Weighted clusters for the SU(3) Heisenberg model on the diamond lattice

SU(3) spins, each with three colours, sit on the infinite diamond lattice. Its 3D cell has two sites (A1, A2), and A2(1,0,0) is A2 shifted by (1,0,0) cells. Each cell's four bonds are equivalent, with J = 1: A1–A2, A1–A2(1,0,0), A1–A2(0,1,0), A1–A2(0,0,−1).
H = Σ J Pᵢⱼ counts each bond once. Pᵢⱼ swaps two sites' colours. Bound the ground-state energy per site, e.

Bounds are rounded outwards (lower ones down, upper ones up), and a tiny safety margin can shift even round values. Gaps and percentages come from the printed numbers.

Let p be the mean of ⟨P⟩ over the bonds. Then e = 2p. The contents of Young diagrams with at most three rows show 4p ≥ −2 on a four-arm star (A1, A2, A2(1,0,0), A2(0,1,0), A2(0,0,−1)). Multiplying by 0.5 gives e ≥ −1.0000.

Any state bounds e from above. These repeat a unit along the given cell vectors, perhaps with commuting or disjoint gates on top, so that interval arithmetic can evaluate them on the infinite lattice.
optimized unit | repeated by | e ≤
two unentangled spins | (1,0,0) (0,1,0) (0,0,1) | 10⁻⁶
one 10-site cluster | (1,0,0) (1,−1,1) (0,2,3) | −0.4169
one 10-site cluster joined by two 3-site and two 2-site gates | (1,0,0) (1,−1,1) (0,2,3) | −0.4781

For Anderson's cluster bound, spread one cell's total coupling, 4 for p, over the matching terms in a cluster, to make an operator W. Averaged over its symmetry copies, ⟨W⟩ = 2e in the ground state, so e ≥ λ/2 for its lowest eigenvalue λ. The weights can be tuned, and other terms added with weights that cancel over equivalent places, since neither changes that average. These are five of 14 clusters tried with tuned weights, each the best trade-off of bound and simplicity in its size range, except II, picked as a weaker contrast:
I, A1 with its four neighbours: A1, A2, A2(1,0,0), A2(0,1,0), A2(0,0,−1)
II, a hexagon: A1, A2, A1(−1,0,0), A2(−1,1,0), A1(−1,1,0), A2(0,1,0)
III, a bond with its six neighbours: A1, A2, A1(−1,0,0), A1(0,−1,0), A1(0,0,1), A2(1,0,0), A2(0,1,0), A2(0,0,−1)
IV, a hexagon with three of its twelve neighbours: A1, A2, A1(−1,0,0), A2(−1,1,0), A1(−1,1,0), A2(0,1,0), A1(0,0,1), A2(0,0,−1), A2(−1,0,−1)
V, A1 with its four neighbours and six further sites: A1, A2, A2(1,0,0), A2(0,1,0), A2(0,0,−1), A1(−1,0,0), A1(0,−1,0), A1(0,0,1), A1(1,0,0), A1(0,1,0), A1(0,0,−1)

The table has certified lower bounds on e, with the number of free weights in brackets. The gap is from a row's best bound to the best trial state's energy, relative to 1.1448, that state's depth below the infinite-temperature energy 2/3.
cluster | sites | bonds | equal weights | tuned weights | added pair terms | added three-site terms | gap | seconds
I | 5 | 4 | −1.0001 | none free | none free | none free | 46% | <0.1
II | 6 | 6 | −1.5352 | none free | none free | none free | 92% | <0.1
III | 8 | 7 | −1.0949 | −0.9740 (1) | −0.9527 (2) | −0.9420 (4) | 41% | 0.6
IV | 9 | 9 | −1.2322 | −1.1383 (4) | −1.1210 (16) | −1.0963 (51) | 54% | 4
V | 11 | 10 | −1.2373 | −0.9684 (3) | −0.9418 (10) | not run | 41% | 10
On V, tuned weights close 35% of the gap from −1.2373 and added pair terms 3.5%. The 5 sites of I beat the 6 of II by 0.5351.

Number the sites of III from 1 to 8. Each row's terms share its weight evenly.
for | terms | equal weight | mean in a ground state of that W | tuned weight
p | 1–2 | 4/7 | 0.018 | 1.2
p | 1–6, 1–7, 1–8, 2–3, 2–4, 2–5 | 24/7 | −0.642 | 2.8
Equal weights let p be −0.642 on 1–6 but 0.018 on the equivalent 1–2. Tuning gives these two terms the weights 0.47 and 1.2, and both means become −0.487 in a mixture of the tuned W's lowest states. For the Young diagrams [4,2,2], [3,3,2], [6,1,1], [5,2,1], [4,3,1], W's lowest levels are −1.9486, −1.9419, −1.8523, −1.7314, −1.6478, and no other sector goes below the least of them. With these rounded weights, interval Cholesky factorization proves W ≥ −1.9486, so e ≥ −0.9743. The table's −0.9740 comes from a separate certificate, with the weights tuned to seven decimals.

That optimum still tells apart operators that the lattice makes equivalent. Added terms equalize the set below.
added terms | mean beforehand | weight
P on 1–3, 1–4, 1–5, 2–6, 2–7, 2–8 | 0.406 | 0.171
P on 3–4, 3–5, 4–5, 6–7, 6–8, 7–8 | 0.000 | −0.171
The two earlier weights are now 1.003, 2.997. With this rounding, W ≥ −1.9058, so e ≥ −0.9529, a gain of 0.0214. The table's −0.9527 comes from a separate certificate, with the weights tuned to seven decimals.

The best lower bound is the table's entry for V with added pair terms, whose certificate isn't printed. So −0.9418 ≤ e ≤ −0.4781, which is 0.4781 to 0.9418 below the unentangled state's 0. Diagonalizing 10 sites with periods (1,0,2) (1,−1,−1) (0,2,1) gives an uncertified −0.5935.